Hydrogen in a hard sphere with a cubic field and a magnetic field

In atomic units and without spin, H = ½(p + A)² − 1/r − 0.0003(x⁴ + y⁴ + z⁴ − 3x²y² − 3y²z² − 3z²x²), with A = 0.2(−y, x, 0), in the continuum ball r < 6, with ψ = 0 at its wall. Enclose E, the lowest level with L_z ≡ 1 mod 4 and odd parity in z. Levels are counted within that sector.

Bounds are rounded outwards (lower ones and floors down, upper ones up). Gaps come from the printed numbers.

Split off U = −0.0003(x⁴ + y⁴ + z⁴ − 3x²y² − 3y²z² − 3z²x²) + 0.02(x² + y²), which is at least −0.3888 in the ball. The rest, including 0.2L_z, separates, and local energies bound its first levels:
level | orbital (m) | at least | with U = −0.3888
1 | 5g (−3) | 0.0875 | −0.3013
2 | 3d (1) | 0.3803 | −0.0085
3 | 9l (−7) | 0.6562 | 0.2674
4 | 7i (−3) | 0.7092 | 0.3204
5 | 5g (1) | 0.8875 | 0.4987
6 | 4d (1) | 1.0020 | 0.6132

Try f = r²(6 − r)Y(2, 1), where Y(ℓ, m) are normalized spherical harmonics with Condon–Shortley signs.
  (x⁴ + y⁴ + z⁴ − 3x²y² − 3y²z² − 3z²x²)Y(2, 1) = r⁴[−(4/21)Y(2, 1) + (5√6/231)Y(4, 1) − (5√42/231)Y(4, −3) + (5√30030/6006)Y(6, 5) + (5√455/429)Y(6, 1) + (0.033693)Y(6, −3)], and ⟨r⁴⟩ = 54432/143.
  (x² + y²)Y(2, 1) = r²[(4/7)Y(2, 1) − (2√6/21)Y(4, 1)], and ⟨r²⟩ = 1008/55.
With ⟨½p²⟩ = 1/2 and ⟨1/r⟩ = 1/4, ⟨H⟩ ≈ 0.5 − 0.25 + 0.2 + 0.021751 + 0.20945, so E ≤ 0.6813, and the variance is 0.1878. Temple's bound E ≥ ⟨H⟩ − variance/(ρ − ⟨H⟩) needs a floor ρ under level 2 but above ⟨H⟩, and −0.0085 is too low.

To raise it, replace U by sU − 0.3888(1 − s), so that every level rises with s. A floor ρ for one level then stays valid at larger s. There, each negative root of (H − ρ)v = μ(H − ρ)²v in a basis gives a floor ρ + 1/μ for one of the levels below (Lehmann). With 168 polynomials, and each s chosen beforehand from their Ritz values:
s | floor used | new floors, from level 1 | seconds, given the matrices
0.15 | 0.6132 for level 6 | −0.2002, 0.0760, 0.3829, 0.4182, 0.5834 | 0.009
0.35 | 0.5834 for level 5 | −0.0664, 0.1872, 0.5340, 0.5500 | 0.008
0.95 | 0.5340 for level 3 | 0.3273, 0.5112 | 0.008
With ρ = 0.5112 as the floor for level 2, the single function f still gives nothing. Three orthogonal functions, each normalized, do better:
function | row of H | row of H² | coefficient
r²(6 − r)Y(2, 1) | 0.6812, 0.0186, 0.0047 | 0.65186, 0.03577, 0.03434 | −1
r⁴(6 − r)Y(4, −3) | 0.0186, 0.6267, 0.6177 | 0.03577, 1.21293, 3.30139 | 10
r⁴(6 − r)(r − 33/7)Y(4, −3) | 0.0047, 0.6177, 1.9475 | 0.03434, 3.30139, 10.92910 | −3
That mixture has ⟨H⟩ ≈ 43.4729/110 ≈ 0.39521, ⟨H²⟩ ≈ 21.714/110 ≈ 0.197400 and variance 0.041209, so 0.03 ≤ E ≤ 0.40.

Lehmann's lower bound is Temple's for the best mixture. Here it and Ritz's upper bound use polynomials in r, x, y and z that vanish at the wall, and Δ ≈ 0.178 is the distance to level 2.
degree | functions | Lehmann from 0.5112 | Ritz | gap/Δ | seconds, given the matrices
3 | 1 | no bound | 0.6813 | – | 0.002
4 | 2 | no bound | 0.5575 | – | 0.003
5 | 5 | no bound | 0.5407 | – | 0.003
6 | 8 | 0.05 | 0.39 | 1.9 | 0.003
7 | 14 | 0.339 | 0.363 | 0.13 | 0.003
9 | 30 | 0.3542 | 0.3603 | 0.034 | 0.003
11 | 55 | 0.35952 | 0.35970 | 0.0010 | 0.004
13 | 91 | 0.359672 | 0.359690 | 1.0e-4 | 0.007
16 | 168 | 0.359688900 | 0.359688937 | 2.1e-7 | 0.02
The first floor, −0.0085, is below E itself.

The best function has ⟨x⁴ + y⁴ + z⁴ − 3x²y² − 3y²z² − 3z²x²⟩ ≈ −58.3 (f has −72.5) and ⟨x² + y²⟩ ≈ 12.0 (f has 10.5), and its largest weights are 0.9897 on Y(4, −3), 0.0061 on Y(6, −3), 0.0028 on Y(2, 1), 9.4e-4 on Y(8, −7) and 3.6e-4 on Y(8, −3) (uncertified).

Scaling the applied fields:
factor | steps in s | level 2's floor before | after | lower | upper
0.1 | 1 | 0.5886 | 0.6322 | 0.203380 | 0.203381
0.3 | 1 | 0.3908 | 0.5375 | 0.258976 | 0.258978
0.7 | 1 | 0.0481 | 0.4144 | 0.399137 | 0.399138
1 | 3 | −0.0085 | 0.5112 | 0.359688 | 0.359689
At factor 1.3 no bound was found.